Klein–Gordon levels of a spinless particle in a charge screened by an exponential cloud, from both sides

In the continuum in three dimensions (ħ = c = 1, unit mass), (E − V)²ψ = (1 − ∇²)ψ with V = −1.2(1/r + 0.05)e^(−0.1r). The less singular solution is taken at r = 0. Bound the lowest positive E for ℓ = 1 and ℓ = 2. Errors are relative to the binding energy 1 − E.

Bounds are rounded outwards (lower ones down, upper ones up). Errors come from the printed numbers.

In each sector, and for any φ(r), completing a square gives 1 − ∇² ≥ M = 1 + φ′ + (2ℓ + 2)φ/r − φ². A solution needs (E − V)² ≥ M somewhere, and V ≤ 0, so E ≥ inf L with L = V + √M. From above, a trial energy E < 1 is at or above the level once ⟨(E − V)²⟩ ≥ 1 + ⟨p²⟩ in some state, so any reduced radial function u gives E ≤ ⟨V⟩ + √(1 + ⟨p²⟩ − ⟨V²⟩ + ⟨V⟩²). From a simple start, and with coefficients from convex optimization, each step adds the term that does best and can be rounded and proved in interval arithmetic, with near ties going to the shorter formula. A few of the others, picked by rank, are compared with it, using unrounded and uncertified optima. The tables give L at a few radii, the lower bound's error, and the time to round and prove it. Errors are measured from the middle of a validated node count's interval.

Take ℓ = 1. As V ≥ −1.2/r, N = ½ + √(2.25 − 1.44) ≈ 1.40000 gives E ≥ N/√(N² + 1.44) ≥ 0.759 (33%).
1. With φ = 0.7/r + 0.59, M = 1.61/r² + 1.534/r + 0.6519 and L ≥ 0.805, tightest at r ≈ 1.3.
2. Adding r/(10 + r) removes 85% of the error. That gain would be 96% as large with e^(−0.1r) and 48% with r/(100 + r²). With φ = 0.6/r + 0.66 − 0.083r/(10 + r), M = 1.44/r² + 1.848/r + 0.5644 − 0.3154/(10 + r) + 0.10956r/(10 + r) + 0.083r/(10 + r)² − 0.006889r²/(10 + r)² and L ≥ 0.8165, tightest at r ≈ 1.8 and ∞.
3. Adding r e^(−0.1r) removes 99% of the error. That gain would be 99.6% as large with e^(−0.2r) and 54% with r/√(100 + r²). With φ = 0.6/r + 0.65035 − 0.076r/(10 + r) + 0.006796r e^(−0.1r), φ′ + 4φ/r = 1.8/r² + 2.6014/r − 0.152(25 + 2r)/(10 + r)² + 0.0006796(50 − r)e^(−0.1r) and L ≥ 0.818509, tightest at r ≈ 1.2 and 3.7.
4. Adding r/√(25 + r²) removes 62% of the error. That gain would be 64% as large with r e^(−r) and 7.8% with r/(1 + r). With φ = 0.60001/r + 0.65011 − 0.07r/(10 + r) + 0.00842r e^(−0.1r) − 0.009174r/√(25 + r²), φ′ + 4φ/r = 1.80003/r² + 2.60044/r − 0.14(25 + 2r)/(10 + r)² + 0.000842(50 − r)e^(−0.1r) − 0.009174(125 + 4r²)/(25 + r²)^(3/2) and L ≥ 0.8185209, tightest at r ≈ 0.27, 1.8 and 4.6.
A node count gives 0.81852818 < E < 0.81852819.
step | L(0.4) | L(1.2) | L(2.3) | L(4.1) | L(7) | error | time
1 | 0.874 | 0.806 | 0.812 | 0.825 | 0.836 | 7.5% | 40 ms
2 | 0.8228 | 0.8173 | 0.8168 | 0.8202 | 0.8259 | 1.1% | 90 ms
3 | 0.818569 | 0.818510 | 0.818518 | 0.818512 | 0.818781 | 0.011% | 0.2 s
4 | 0.8185230 | 0.8185240 | 0.8185222 | 0.8185224 | 0.818633 | 0.0040% | 0.4 s
u = r² e^(−0.88r) has ⟨p²⟩ = 0.7744, ⟨V⟩ ≈ −0.46880 and ⟨V²⟩ ≈ 0.31244, so the root is about 1.29682 and E ≤ 0.8281 (5.3%). u = r^1.4 e^(−0.648r) has ⟨p²⟩ ≈ 0.899794286, ⟨V⟩ ≈ −0.496305224 and ⟨V²⟩ ≈ 0.417324156, so the root is about 1.314834212 and E ≤ 0.81852899 (0.00044%). The Schrödinger level, near 0.8784 with its rest mass, is too high by about 33%.

Take ℓ = 2. As V ≥ −1.2/r, N = ½ + √(6.25 − 1.44) ≈ 2.69317 gives E ≥ N/√(N² + 1.44) ≥ 0.9134 (179%).
1. With φ = 1/r + 0.278, M = 4/r² + 1.112/r + 0.922716 and L ≥ 0.9604, tightest at r ≈ 5.1 and ∞.
2. Adding r e^(−0.1r) removes 91% of the error. That gain would be 99.8% as large with r/(100 + r²). With φ = 0.66/r + 0.25 + 0.027r e^(−0.1r), M = 2.8644/r² + 1.17/r + 0.9375 + 0.15336e^(−0.1r) − 0.0162r e^(−0.1r) − 0.000729r²e^(−0.2r) and L ≥ 0.96815, tightest at r ≈ 4.3 and 11.
3. Adding r/(20 + r) removes 78% of the error. That gain would be 95% as large with e^(−r). With φ = 0.34/r + 0.384 + 0.0104r e^(−0.1r) − 0.137r/(20 + r), φ′ + 6φ/r = 1.7/r² + 2.304/r + 0.00104(70 − r)e^(−0.1r) − 0.274(70 + 3r)/(20 + r)² and L ≥ 0.96878, tightest at r ≈ 8.5.
A node count gives 0.9689537 < E < 0.9689538.
step | L(2) | L(4.8) | L(7.7) | L(12) | L(20) | error | time
1 | 1.0340 | 0.9606 | 0.9652 | 0.9732 | 0.9779 | 28% | 50 ms
2 | 0.98793 | 0.96832 | 0.96859 | 0.96818 | 0.97104 | 2.6% | 0.1 s
3 | 0.96956 | 0.96890 | 0.96879 | 0.96905 | 0.97075 | 0.56% | 0.2 s
u = r³ e^(−0.43r) has ⟨p²⟩ = 0.1849, ⟨V⟩ ≈ −0.116679 and ⟨V²⟩ ≈ 0.019199, so the root is about 1.085963 and E ≤ 0.96929 (1.1%). u = r^2.6 e^(−0.373r) has ⟨p²⟩ ≈ 0.1860150, ⟨V⟩ ≈ −0.1170085 and ⟨V²⟩ ≈ 0.0203648, so the root is about 1.0859748 and E ≤ 0.968967 (0.043%).

Without the node counts, the best bounds above put the step from one of these levels to the next between 0.15025 and 0.15045.